The one-electron bond of charges 0.7 and 0.63, over all distances

In atomic units and in the continuum, h = −∇²/2 − 0.7/r₁ − 0.63/r₂ has the ground-state energy ε when its centres are fixed R apart. Bound E, the least value of ε + 0.441/R.

Final and intermediate bounds are rounded outwards (lower ones down, upper ones up), with their coefficients and those of P rounded in the safe direction. The gap comes from the printed bounds.

1. Local energies at a few distances. Put ξ = (r₁ + r₂)/R, η = (r₂ − r₁)/R, x = (1 − η)/2 and ψ = (ξ + c)^σ·e^(βη − pξ)P(x), with σ = 1.33R/(2p) − 1. Then hψ/ψ + 2p²/R² = (GP/P − f)/(2r₁r₂), where y = 1/(ξ + c),
f = σ[2pc + σ + 1 − 2(p(c² − 1) + cσ)y + (σ − 1)(c² − 1)y²] and GP = x(1 − x)(4(p² − β²)P + 4βP′ − P″) + (1 − 2x)((2β − 0.07R)P − P′).
By Barta's inequality, P > 0 and GP ≥ P·max f prove that h is at least −2p²/R². P comes from the power series, and a polynomial is nonnegative on [0, 1] if its coefficients' running sums are.
R = 1.1, p = 0.659: σ = 1.463/1.318 − 1 ≈ 0.11002, and c = 0.94 gives f ≤ 0.2585 − 0.0058y + 0.0114y² ≤ 0.2586 for 0 < y ≤ 1/1.94. With β = 0.1, P = 1 − 0.136x + 0.285x² + 0.006x³ has GP − 0.2586P = 0.0004 + 0.0031656x + 0.005277136x² + 0.494765604x³ − 0.482173596x⁴ − 0.010182744x⁵ ≥ 0. So R²ε ≥ −0.868562.
R = 1.5, p = 0.855: σ = 1.995/1.71 − 1 ≈ 0.16667, and c = 0.925 gives f ≤ 0.4581 − 0.0102y + 0.0201y² ≤ 0.4583 for 0 < y ≤ 1/1.925. With β = 0.2, P = 1 − 0.164x + 0.435x² + 0.027x³ + 0.068x⁴ has GP − 0.4583P = 0.0007 + 0.0016812x + 0.0025121x² − 0.0005632x³ + 0.3580128x⁴ − 0.1443919x⁵ − 0.1879588x⁶ ≥ 0. So R²ε ≥ −1.46205.
R = 2.1, p = 1.13: σ = 2.793/2.26 − 1 ≈ 0.23584, and c = 0.9 gives f ≤ 0.772 + 0.002y + 0.035y² ≤ 0.783 for 0 < y ≤ 1/1.9. With β = 0.2, P = 1 − 0.53x + 0.809x² − 0.129x³ + 0.196x⁴ has GP − 0.783P = 0.0025x + 0.002982x² − 0.0041476x³ + 0.1773452x⁴ + 0.881594x⁵ − 0.9697296x⁶ ≥ 0. So R²ε ≥ −2.5538.
R = 2.9, p = 1.45: σ = 3.857/2.9 − 1 = 0.33, and c = 0.9 gives f ≤ 1.301 − 0.014y + 0.043y² ≤ 1.306 for 0 < y ≤ 1/1.9. With β = 0.3, P = 1 − 0.909x + 1.293x² − 0.43x³ + 0.455x⁴ − 0.045x⁵ + 0.083x⁶ has GP − 1.306P = 0.001481x + 0.000959x² − 0.000872x³ + 0.014675x⁴ + 0.011885x⁵ + 0.288883x⁶ + 0.366898x⁷ − 0.66815x⁸ ≥ 0. So R²ε ≥ −4.205.
R = 4.1, p = 1.91: σ = 5.453/3.82 − 1 ≈ 0.42749, and c = 0.9 gives f ≤ 2.080 − 0.018y + 0.047y² ≤ 2.084 for 0 < y ≤ 1/1.9. With β = 0.8, P = 1 − 0.78x + 1.49x² + 0.05x³ + 0.93x⁴ + 0.47x⁵ + 0.48x⁶ + 0.3x⁷ has GP − 2.084P = 0.009 − 0.00822x + 0.003818x² + 0.026258x³ + 0.099014x⁴ + 0.219962x⁵ + 0.016796x⁶ + 12.932544x⁷ − 9.673632x⁸ − 3.60972x⁹ ≥ 0. So R²ε ≥ −7.2962.
R = 5.8, p = 2.67: σ = 7.714/5.34 − 1 ≈ 0.44457, and c = 0.9 gives f ≤ 2.779 + 0.096y + 0.047y² ≤ 2.843 for 0 < y ≤ 1/1.9. With β = 1.2, P = 1 − 0.9x + 3.3x² + 1.5x³ + 5.5x⁴ + 5.7x⁵ + 7.4x⁶ + 7.4x⁷ has GP − 2.843P = 0.051 + 0.2117x − 0.14814x² + 1.05962x³ − 0.11158x⁴ + 0.0491x⁵ + 0.05692x⁶ + 452.81072x⁷ − 278.1512x⁸ − 168.39144x⁹ ≥ 0. So R²ε ≥ −14.2578.

2. Between them. R²ε is concave, since in units of R the operator R²h is linear in R. So it lies above its chords, and for U = ε + 0.441/R:
R ≤ 0.87: the united atom gives R²ε ≥ −0.88445R², and U ≥ −0.3776.
0.87 to 1.1: R²ε ≥ 0.0838 − 0.8658R, so U ≥ 0.0838/R² − 0.4248/R ≥ −0.3776, with the minimum at R = 0.87.
1.1 to 1.5: R²ε ≥ 0.7636 − 1.4838R, so U ≥ 0.7636/R² − 1.0428/R ≥ −0.3561, with the minimum at R ≈ 1.46.
1.5 to 2.1: R²ε ≥ 1.2673 − 1.8196R, so U ≥ 1.2673/R² − 1.3786/R ≥ −0.3750, with the minimum at R ≈ 1.84.
2.1 to 2.9: R²ε ≥ 1.7806 − 2.064R, so U ≥ 1.7806/R² − 1.623/R ≥ −0.3699, with the minimum at R ≈ 2.19.
2.9 to 4.1: R²ε ≥ 3.2654 − 2.576R, so U ≥ 3.2654/R² − 2.135/R ≥ −0.3490, with the minimum at R ≈ 3.06.
4.1 to 5.8: R²ε ≥ 9.4937 − 4.0951R, so U ≥ 9.4937/R² − 3.6541/R ≥ −0.3517, with the minimum at R ≈ 5.20.
R ≥ 5.8: ε rises with R (Lieb and Simon), so U ≥ −14.2578/5.8² ≥ −0.4239.
The least of these gives E ≥ −0.4239.

3. A trial state at R = 2. Take e^(−ξ)Y with Y = 1 + 0.09η + 0.2η². The volume element is (ξ² − η²)dξ dη. So for charges Z₁ and Z₂ and a decay rate w in ξ, ⟨h⟩ = 2⟨w²(ξ² − 1) + (1 − η²)Y′²/Y² − R(Z₁ + Z₂)ξ − R(Z₁ − Z₂)η⟩/(R²⟨ξ² − η²⟩), with separate averages over ξ and η. The weight e^(−2ξ) on ξ > 1 gives ⟨ξ⟩ = 3/2 and ⟨ξ²⟩ = 5/2. Also
Y² = 1 + 0.18η + 0.4081η² + 0.036η³ + 0.04η⁴ and (1 − η²)Y′² = 0.0081 + 0.072η + 0.1519η² − 0.072η³ − 0.16η⁴.
The weight Y² has mean 34321/30000 on |η| < 1, and gives ⟨η⟩ = 288/4903, ⟨η²⟩ ≈ 0.36771 and ⟨(1 − η²)Y′²/Y²⟩ = 802/34321. So
⟨h⟩ ≈ 2(1²·1.5 + 0.023368 − 2.66·1.5 − 0.14·0.058740)/(2²(2.5 − 0.36771)), and ⟨h⟩ ≤ −0.5803. Hence E ≤ −0.5803 + 0.441/2 = −0.3598.

Result: −0.4239 ≤ E ≤ −0.3598. The gap is 55.8% of the trial state's bond energy, 0.1148. Numerical separation gives −0.3600 (uncertified), 0.0639 above the lower bound and 0.0002 below the upper. Against the separated limit −0.245, the bond is worth between 0.1148 and 0.1789. The weakest stretch starts at R = 5.8.